Bounding an observable with 2-RDM conditions: the out-of-plane π electrons of the anion C=C([CH2-])C#CO

The anion C₅H₅O⁻ (SMILES C=C([CH2-])C#CO, with its heavy atoms numbered from the left). Bond lengths in Å: C1–C2, C2–C3 1.38; C4–C5 1.20. We keep 6 electrons in 5 delocalized RHF/6-31G orbitals, named by their main parts, and freeze the other 38. Filled in the mean field: 1 = p(C1) + p(C2) + p(C3) + p(C4) + p(C5), 2 = p(C1) + p(C2) + p(C3) − p(C4) − p(C5), 3 = p(C1) − p(C3). Empty: 4 = p(C1) − p(C2) + p(C3) − p(C4) + p(C5), 5 = p(C1) − p(C2) + p(C3) + p(C4) − p(C5).

H = Σ h_pq E_pq + ½ Σ (pq|rs)(E_pq E_rs − δ_qr E_ps), where E_pq = a_p†a_q + b_p†b_q, and a and b annihilate up and down electrons. Our bounds are for this finite model, defined by these rounded integrals, with h_pq = h_qp, (pq|rs) = (qp|rs) = (rs|pq) and all others zero. All energies are in millihartree.
h11 = −1616, h22 = −1497, h33 = −1292, h44 = −1219, h55 = −1147, h12 = −71, h14 = 146, h15 = −1, h24 = 13, h25 = 134, h45 = −62
(11|11) = 374, (11|22) = 307, (11|33) = 225, (11|44) = 342, (11|55) = 362, (22|22) = 311, (22|33) = 286, (22|44) = 310, (22|55) = 333, (33|33) = 361, (33|44) = 263, (33|55) = 272, (44|44) = 339, (44|55) = 354, (55|55) = 403
(12|12) = 98, (13|13) = 22, (14|14) = 72, (15|15) = 59, (23|23) = 75, (24|24) = 56, (25|25) = 63, (34|34) = 57, (35|35) = 33, (45|45) = 123
(11|12) = −53, (11|14) = −37, (11|15) = 11, (11|24) = −35, (11|25) = −37, (11|45) = −60, (22|12) = 15, (22|14) = −15, (22|15) = −15, (22|24) = −11, (22|25) = −27, (22|45) = 18, (33|12) = 75, (33|14) = −5, (33|15) = 8, (33|24) = 54, (33|45) = 83, (44|12) = −23, (44|14) = −19, (44|15) = −2, (44|24) = −23, (44|25) = −21, (44|45) = −26, (55|12) = 2, (55|14) = −56, (55|15) = −5, (55|24) = −25, (55|25) = −64, (55|45) = −1
(12|14) = −24, (12|15) = −14, (12|24) = 36, (12|25) = −28, (12|45) = 104, (13|23) = 41, (13|34) = 34, (13|35) = 25, (14|15) = −28, (14|24) = −14, (14|25) = 60, (14|45) = −16, (15|24) = 40, (15|25) = −2, (15|45) = −24, (23|34) = 63, (23|35) = 47, (24|25) = 5, (24|45) = 34, (25|45) = −25, (34|35) = 43

We want two-sided bounds on A = E21, the one-electron density matrix element between orbital 1 and orbital 2, in the lowest singlet. Which conditions matter for it? The variational 2-RDM (two-electron reduced density matrix) lower bound, or bootstrap, is a semidefinite program. Its unknowns are the one- and two-body moments (expectation values), and it minimizes ⟨H⟩ under conditions that the true state meets. The moments that it finds, the minimizer, need not be those of any state. They can be taken real, and averaged over spin rotations and the changes of orbitals' signs that leave H unchanged. We start with the sum rules ⟨N⟩ = 6, ⟨E_pq N⟩ = 6⟨E_pq⟩ and ⟨S²⟩ = 0, and with ⟨O†O⟩ ≥ 0 for every O that removes two electrons (the P condition), adds two (Q) or moves one (G). To bound A, we minimize ⟨A⟩ or ⟨−A⟩ instead, with the ceiling ⟨H⟩ ≤ −4925.58, which is just above the energy of the trial state. At each step we try further conditions, going on to larger ones, up to a limit, if none gains much. We shortlist them by their results, and from that list keep the cheapest that narrows the range at least three quarters as much as the best. Tables also give the gain in the energy bound.

For orbital 1, say, n1 = E11, m1 = 2 − n1, S1 is its spin, and z1, s1 and d1 project on zero, single and double occupation. A configuration lists the number of electrons in each orbital. We compare with a trial state, here the lowest singlet eigenvector, at −4925.587. Its main configurations, with their weights rounded down, are 22200 94.6%, 11211 1.2%, 22020 1.1%, 22011 0.79%, 20220 0.54%, 02220 0.50%. Numbers are computed in floating point unless they are called proved. Proved bounds are rounded outwards. Unproved energies and gains can be off by 1 in their last digit, as we round them so that they add up. Working uses the printed numbers, an expectation value given without working uses the unrounded moments, and a 0 may be a small number rounded.

The trial state has ⟨A⟩ = 0.01486. Adding λA to H, made Hermitian, would change its energy by λ⟨A⟩ − ½χλ² to second order, with χ = 0.0705 per hartree. So actual states with a small extra energy g can shift ⟨A⟩ by about √(2χg). P, Q and G bound the energy by −4927.010, which is g = 1.430 below the ceiling, and that suggests a range of ±0.01420. Diagonalizing H + λA for all λ shows that actual singlet states within that g shift it by −0.01368 and +0.01524 at most.

Step 1. The range is 0.00070 to 0.02969, a width of 0.02899. We always look at the end that is further from the trial state's value. Here that is the upper end, the minimizer of ⟨−A⟩. We show a few of the moments, rounded, in units of 10⁻⁵. We mostly pick ones that differ a lot from the trial state's, or that A or a test below depends on.
moment | meaning | trial state | minimizer
n4 | electrons in orbital 4 | 7065 | 8972
z1 | orbital 1 empty | 1005 | 1511
z3 | orbital 3 empty | 2036 | 2128
m2n4 | holes in orbital 2 times electrons in orbital 4 | 3957 | 6732
E21 | an electron from orbital 1 to orbital 2 | 1486 | 2969
E42² | a pair from orbital 2 to orbital 4 | −14608 | −18790
E41E42 | electrons from orbital 1 to orbital 4 and from orbital 2 to orbital 4 | 5302 | 8823
Against the trial state, the minimizer changes the terms of H that move no electrons by +11.70. Among the others, it saves most on moving a pair from orbital 2 to orbital 4 (−2.34), then two electrons from orbitals 1 and 4 to orbitals 2 and 5 (−2.34), then two electrons from orbitals 1 and 2 to orbitals 4 and 5 (−2.18).
With K = n4 + n5 electrons excited, ⟨K(K − 1)⟩/⟨K⟩ would be 1 for double excitations alone. It is 1.03 in the trial state and 1.20 in the minimizer, whose excitations come in larger bunches.

In the first two steps we search separately for broken equations ⟨[H, E_pq]⟩ = 0, and may reserve a numbered test for one of them, even if other kinds of test promise more. To find the other numbered tests, we scan thousands of simple inequalities at the minimizer, and pick a few that it breaks, favouring short ones with a large estimated gain.

(1) An eigenstate's energy doesn't change to first order when orbital 4 is rotated into orbital 1, so ⟨[H, E14]⟩ = 0. We write out the commutator's largest terms, with the moments as plain numbers, and add the others last.
⟨[H, E14]⟩ = ⟨−598 E41 + 34 E43² + 36 E42² + 88 n5 + 25 E43E53 + 24 E51² − 36 E41E42 + …⟩ = −598(−0.01486) + 34(−0.20994) + 36(−0.1879) + 88(0.04387) + 25(−0.13005) + 24(−0.13482) − 36(0.08823) + 7.601 ≈ −3.218, which is impossible.

(2) The spin of orbital 3 can't pair fully with orbitals 4 and 5 at once. They have spin j ≤ 1, and its product with a spin ½ is at least −(j + 1)/2. So S3·(S4 + S5) ≥ −s3.
⟨s3 + S3·S4 + S3·S5⟩ = 21 + (−38) + (−17) = −34, which is impossible. The trial state gives 0.

(3) W = 3 S1·S2 − 5 S1·S5 vanishes unless orbital 1 has an unpaired electron. If only orbital 2 has one too, W ≥ −9/4, and if only 5 has, W ≥ −5/4. If both have, W is −½ in the quartet and −3 or 4 in the doublets. So W ≥ −3 s1.
⟨3 s1 + 3 S1·S2 − 5 S1·S5⟩ = 3(1635) + 3(−1116) − 5(402) = −453, which is impossible. The trial state gives 209.

Erdahl's T1 condition is ⟨O†O + OO†⟩ ≥ 0 for any sum O of products of three annihilators. The three-body terms cancel. T2 is like T1, but for products of a creator followed by two annihilators. T2′ extends T2 by letting each of its two squares add its own single annihilators, on any of the same orbitals, to O. Braces limit O to some orbitals. Three sets in braces give the orbitals for each of O's three factors. Doublet or quartet limits O to that spin. We can ask that a few orbitals have a positive reduced density matrix, with only the electron numbers and spins that the other orbitals can complete. Its higher moments are new unknowns, shared with any other condition on those orbitals. The Brillouin conditions are ⟨[H, E_pq]⟩ = 0, which holds in any eigenstate.
A condition's cost is its number of Lagrange multipliers: one for an equation or inequality, and r(r + 1)/2 for each spin block with r rows, which makes 1000 for P, Q and G.
To search for good orbitals for a type of condition, we estimate the gains of many choices for the end that we look at, solve with up to three of the most promising, and list the best for that end. Other candidates may just take the orbitals of a numbered test. In all we solve with 14 conditions, and list 8.
condition | cost | energy gain | least ⟨A⟩ | greatest ⟨A⟩ | width
(1) alone | 1 | 0.000 | 0.00082 | 0.02965 | 0.02883
(3) alone | 1 | 0.115 | 0.00125 | 0.02926 | 0.02801
Brillouin conditions | 10 | 0.000 | 0.00087 | 0.02960 | 0.02873
T1 on {2,4,5} | 37 | 0.050 | 0.00095 | 0.02946 | 0.02851
density matrix of {3,4,5} | 91 | 0.037 | 0.00107 | 0.02952 | 0.02845
density matrix of {1,2,5} | 91 | 0.652 | 0.00429 | 0.02552 | 0.02123
doublet T2 on {1,2}†{1,2}{4,5} | 136 | 0.311 | 0.00282 | 0.02824 | 0.02542
T2′ on {1,2}†{5}{1,2,5} | 146 | 0.322 | 0.00256 | 0.02808 | 0.02552
The Brillouin conditions close 0% of the energy gap, and 1% of the range. We keep the density matrix of {1,2,5}.

Step 2. We look at the upper end, the minimizer of ⟨−A⟩. The unit is now 10⁻⁴.
moment | meaning | trial state | minimizer
m1 | holes in orbital 1 | 341 | 425
n4 | electrons in orbital 4 | 706 | 852
z3 | orbital 3 empty | 204 | 218
E21 | an electron from orbital 1 to orbital 2 | 149 | 255
E41E52 | electrons from orbital 1 to orbital 4 and from orbital 2 to orbital 5 | −1566 | −1703

(4) An odd number of electrons in orbital 4 leaves a net spin. With Y = n4 − 1 and T = 2 S3 + S4, Y + 2Tz is odd, so its square is at least 1, and averaging over rotations gives 3Y² + 4T² ≥ 3.
⟨Y²⟩ = ⟨1 − n4 + 2 d4⟩ = 10000 − 852 + 2(293) = 9734
⟨T²⟩ = ⟨3 s3 + ¾ s4 + 4 S3·S4⟩ = 3(5) + ¾(267) + 4(−9) ≈ 179
⟨3Y² + 4T² − 3⟩ = 3(9734) + 4(179) − 30000 = −82, which is impossible. The trial state gives 0.

(5) The spin of orbital 3 can't pair fully with orbitals 2 and 4 at once. They have spin j ≤ 1. So S3·(S2 + S4) ≥ −s3.
⟨s3 + S2·S3 + S3·S4⟩ = 5 + (−3) + (−9) = −7, which is impossible. The trial state gives 0.

We solve with 24 conditions, and list 10. From a long list like this one we also drop some at random, but never the best of all for that end.
condition | cost | energy gain | least ⟨A⟩ | greatest ⟨A⟩ | width
Brillouin conditions | 10 | 0.003 | 0.00442 | 0.02548 | 0.02106
density matrix of {3,4} | 15 | 0.025 | 0.00442 | 0.02532 | 0.02090
(5) for every choice of orbitals | 30 | 0.022 | 0.00440 | 0.02530 | 0.02090
quartet T2 on {2,3,4} | 45 | 0.039 | 0.00448 | 0.02517 | 0.02069
T2 on {3}†{3,4}{1,2,3} | 81 | 0.053 | 0.00459 | 0.02505 | 0.02046
density matrix of {2,3,4} | 91 | 0.039 | 0.00448 | 0.02517 | 0.02069
quartet T2 on {1,2,5}†{1,4,5}{2,4,5} | 171 | 0.368 | 0.00723 | 0.02260 | 0.01537
T1 on {1,2,4,5} | 220 | 0.210 | 0.00617 | 0.02425 | 0.01808
quartet T2 on {1,2,4,5} | 300 | 0.620 | 0.01022 | 0.01967 | 0.00945
T2′ on {2,3,4} | 606 | 0.039 | 0.00448 | 0.02517 | 0.02069
We keep quartet T2 on {1,2,4,5}.

For comparison, we add whole conditions to P, Q and G in place of ours.
condition | cost | energy gap | width | width with the Brillouin conditions too
all of T1 | 875 | 0.271 | 0.01268 | 0.01258
all of T2′ | 10455 | 0.003 | 0.00240 | 0.00238

For the conditions that we kept, the Lagrange multipliers write A and −A as constants plus terms with nonnegative expectation values (sum-of-squares certificates, too long to print). Rounding them and the trial state, checking in exact arithmetic and rounding the result outwards proves 0.01022 ≤ ⟨A⟩ ≤ 0.01967.